Bose–Bose mixture on the sawtooth chain at filling 1/2 + 1/4

Each site of the infinite sawtooth chain (a base chain of A sites, with a tip B joined to both ends of each base bond) holds any number of bosons a and b, with n = n_a + n_b. An A site (1/2 of all) has 2 tip bonds and 2 base bonds, and a B site has 2 tip bonds.
H = −Σ_tip K_ij − Σ_base K_ij + Σ u_i, with K_ij = a_i†a_j + b_i†b_j + h.c. and u = 10n_a(n_a − 1) + 10n_b(n_b − 1) − 5n_a n_b.
Bound e, the lowest energy per site at mean density ⟨n_a⟩ = 1/2 and ⟨n_b⟩ = 1/4.

Bounds and percentage ranges are rounded outwards (lower ends down, upper ends up). Gaps and other percentages come from the printed numbers.

Anderson's bound writes H as a sum of overlapping cluster Hamiltonians h, each at least its lowest level. A chemical potential handles the density: replacing u by v = u + 1.02n_a + 5.87n_b shifts e by 1.9775. Each h conserves N = Σ n, so small N can be diagonalized (levels at or near the minimum are rounded down, to certified floors). For the tail of large N, h is bounded by a sum of one-site floors, since ±K_ij ≤ n_i + n_j, and minimizing over the composition gives u ≥ (15/4)n² − 10n. Of the coefficients of n_a and n_b, the lower is used for n.
A tip bond, from A to B, has h = −K₁₂ + ¼v₁ + ½v₂. On |0, ab⟩, |b, a⟩, |a, b⟩, |ab, 0⟩ it is [0.945, −1, −1, 0; −1, 1.9775, 0, −1; −1, 0, 3.19, −1; 0, −1, −1, 0.4725]. For N = 0…6 the lowest levels, with their (N_a, N_b), are 0, −0.6256 (1, 0), −0.6256 (1, 1), −0.49 (2, 1), 0.329 (2, 2), 3.741 (3, 2), 7.555 (3, 3). For whole n the floor is 0.9375n² − 3.245n ≥ 5n − 17.98 on A and 1.875n² − 5.49n ≥ 5n − 14.595 on B, so h ≥ 5N − 32.575, which is at least 2.425 from N = 7 on.
A base bond has h = −K₁₂ + ¼(v₁ + v₂). On |a, b⟩, |ab, 0⟩ (symmetrized) it is [1.7225, −2; −2, 0.4725]. For N = 0…6 the lowest levels, with their (N_a, N_b), are 0, −0.745 (1, 0), −0.9979 (1, 1), −0.997 (2, 1), −0.465 (2, 2), 1.983 (3, 2), 4.988 (3, 3). For whole n the floor is 0.9375n² − 3.245n ≥ 3n − 10.2975 on each end, so h ≥ 3N − 20.595, which is at least 0.405 from N = 7 on.
So e ≥ −1.9775 − 0.6256 + 1/2 × (−0.9979) ≥ −3.103.

Trial states bound e from above. The best Gutzwiller product of one-site states that was found has probabilities P(0), P(1), … ≈ 0.357, 0.394, 0.239, 0.010, <0.001, … with |⟨a⟩| = 0.59 and |⟨b⟩| = 0.49 on A, and 0.542, 0.318, 0.138, 0.002, <0.001, … with |⟨a⟩| = 0.51 and |⟨b⟩| = 0.36 on B. From its unrounded amplitudes, on-site energy −0.7845 and hopping −1.5379 give e ≤ −2.322. Products of clusters of 2 sites, holding 1/2 of the tip bonds, give −2.361. Matrix-product states of bond dimension 2, 4 and 8 give −2.443, −2.500 and −2.516.

In the table, a cluster's bonds first have equal weights within a class, each with its share of its ends. Then each u, n_a, n_b and bond gets its own weight. The chemical potential is optimized for every entry. Sectors up to the listed N are certified one by one, on symmetric states, which hold the lowest level by Perron–Frobenius. Gaps from the reweighted bounds to −2.516 are relative to T = 1.70, the size of the hopping energy in the matrix-product state.
clusters | sites | N ≤ | states in the largest sector | e ≥ (equal) | e ≥ (reweighted) | gap | seconds
bonds | 2, 2 | 18 | 100 | −3.102 | −3.061 | 32% | 2
pairs of adjacent bonds of one class | 3, 3, 3 | 11 | 300 | −2.862 | −2.823 | 18% | 5
triangles | 3 | 11 | 300 | −2.809 | −2.809 | 17% | 2

At the optimum the 3-site cluster has N = 1, 2 and 3 with weights 0.13, 0.23 and 0.64. Thus −2.809 ≤ e ≤ −2.516, and the Gutzwiller bound is too high by 11% to 29% of T.

With the hopping scaled by s, using reweighted triangles:
s | e ≥ | Gutzwiller e ≤
1/4 | −1.517 | −1.418
1/2 | −1.889 | −1.653
3/4 | −2.329 | −1.959
5/4 | −3.315 | −2.724
3/2 | −3.839 | −3.156
2 | −4.925 | −4.086
As e is concave in s, the true hopping energy at s = 1 is at least (−4.925 + 2.516)/1 = −2.409 and at most (−2.516 + 1.517)/0.75 = −1.332.